Proving the ground-state spin of a seven-site cluster with 14 bonds as a site energy varies

The seven sites have one orbital each, and the 14 bonds are 1–2–…–7, 1–4, 1–6, 1–7, 2–5, 2–6, 2–7, 3–7 and 4–6. The Hamiltonian is H = −t Σ hᵢⱼ + Σ εᵢnᵢ + U Σ nᵢ↑nᵢ↓, where hᵢⱼ = Σσ (c†ᵢσ cⱼσ + h.c.) hops along a bond. Here t = 1 and U = 4, so energies are in units of t. The site energy εᵢ is 3 on site 6, and 0 elsewhere.

Let H(λ) be this Hamiltonian with the energy of site 2 lowered by λ. E(S) is the finite model's lowest energy with four electrons and total spin S. Which spin is lowest at each point of 2 ≤ λ ≤ 6?

Lower bounds are rounded down, intervals where the spin is proved are rounded inwards, and those that contain a crossing outwards. Percentages come from the printed intervals.

Values on a grid prove nothing in between, but each E is a minimum of functions linear in λ, and so is concave. It therefore lies above the chord through any two lower bounds, between their points, and below the straight line ⟨H(λ)⟩ of any one trial state, whose slope is that state's occupation of the shifted sites, with a minus sign. The lower bounds below come from verified Cholesky factorizations (the numbers of multiplets are 196 for S = 0 and 210 for S = 1; 0.3 s in all), and the lines from the lowest state at each point, rounded upwards.

λ | E(0) ≥ | line above E(0) | E(1) ≥ | line above E(1) | other spins ≥
2 | −8.6965 | −6.8457 − 0.9253λ | −8.6314 | −6.6774 − 0.9769λ | −5.9904
3 | −9.6956 | −6.498 − 1.0658λ | −9.6775 | −6.3445 − 1.1109λ | −6.8687
3.3 | −10.0208 | −6.3856 − 1.1015λ | −10.0164 | −6.2271 − 1.1482λ | −7.1424
3.5 | −10.2434 | −6.3073 − 1.1245λ | −10.2485 | −6.1427 − 1.173λ | −7.3268
4 | −10.8198 | −6.0951 − 1.1811λ | −10.8507 | −5.9063 − 1.236λ | −7.7930
5 | −12.0592 | −5.555 − 1.3008λ | −12.1523 | −5.3093 − 1.3685λ | −8.7423
5.8 | −13.2532 | −2.845 − 1.7944λ | −13.2909 | −4.722 − 1.4773λ | −9.5124
6 | −13.6150 | −2.6911 − 1.8206λ | −13.5890 | −4.5653 − 1.5039λ | −9.7060

The lines above E(1) from λ = 4 and 5 meet at λ ≈ 4.50566, at a height of −11.4753. The nearest rival chord, under E(0), is at −11.4465 there and clears both ends too, so S = 1 on that whole interval. Between λ = 6 and 5.8, the chord under E(1) minus the line −2.6911 − 1.8206λ above E(0) goes from 0.0257 to −0.04032, which gives S = 0 from 6 down to 5.923. Between λ = 3.5 and 3.3, the chord under E(0) minus the line −6.1427 − 1.173λ above E(1) goes from 0.0048 to −0.0072, which gives S = 1 from 3.5 down to 3.420. The points were chosen one at a time, each near the middle of a long stretch that was still open. Using every interval's chords and the lines from its two ends, they decide this much:

point added | proved | share of the range left open
2 and 6 | S = 0 on (2, 2.2) and (5.96, 6) | 94%
4 | S = 0 on (2, 2.35) and (5.95, 6); S = 1 on (3.83, 4.18) | 81%
5 | S = 0 on (2, 2.35) and (5.94, 6); S = 1 on (3.83, 5.49) | 48%
3 | S = 0 on (2, 3.16) and (5.94, 6); S = 1 on (3.73, 5.49) | 26%
3.5 | S = 0 on (2, 3.23) and (5.94, 6); S = 1 on (3.44, 5.49) | 17%
5.8 | S = 0 on (2, 3.23) and (5.93, 6); S = 1 on (3.44, 5.91) | 5.8%
3.3 | S = 0 on (2, 3.37) and (5.923, 6); S = 1 on (3.42, 5.913) | 1.5%

The singlet and the triplet cross somewhere in 3.370 ≤ λ ≤ 3.420. At λ = 3.3 their lines' slopes are −1.1015 and −1.1482, so raising λ favours the triplet. The triplet and the singlet cross somewhere in 5.913 ≤ λ ≤ 5.923. At λ = 6 their lines' slopes are −1.5039 and −1.8206, so raising λ favours the singlet.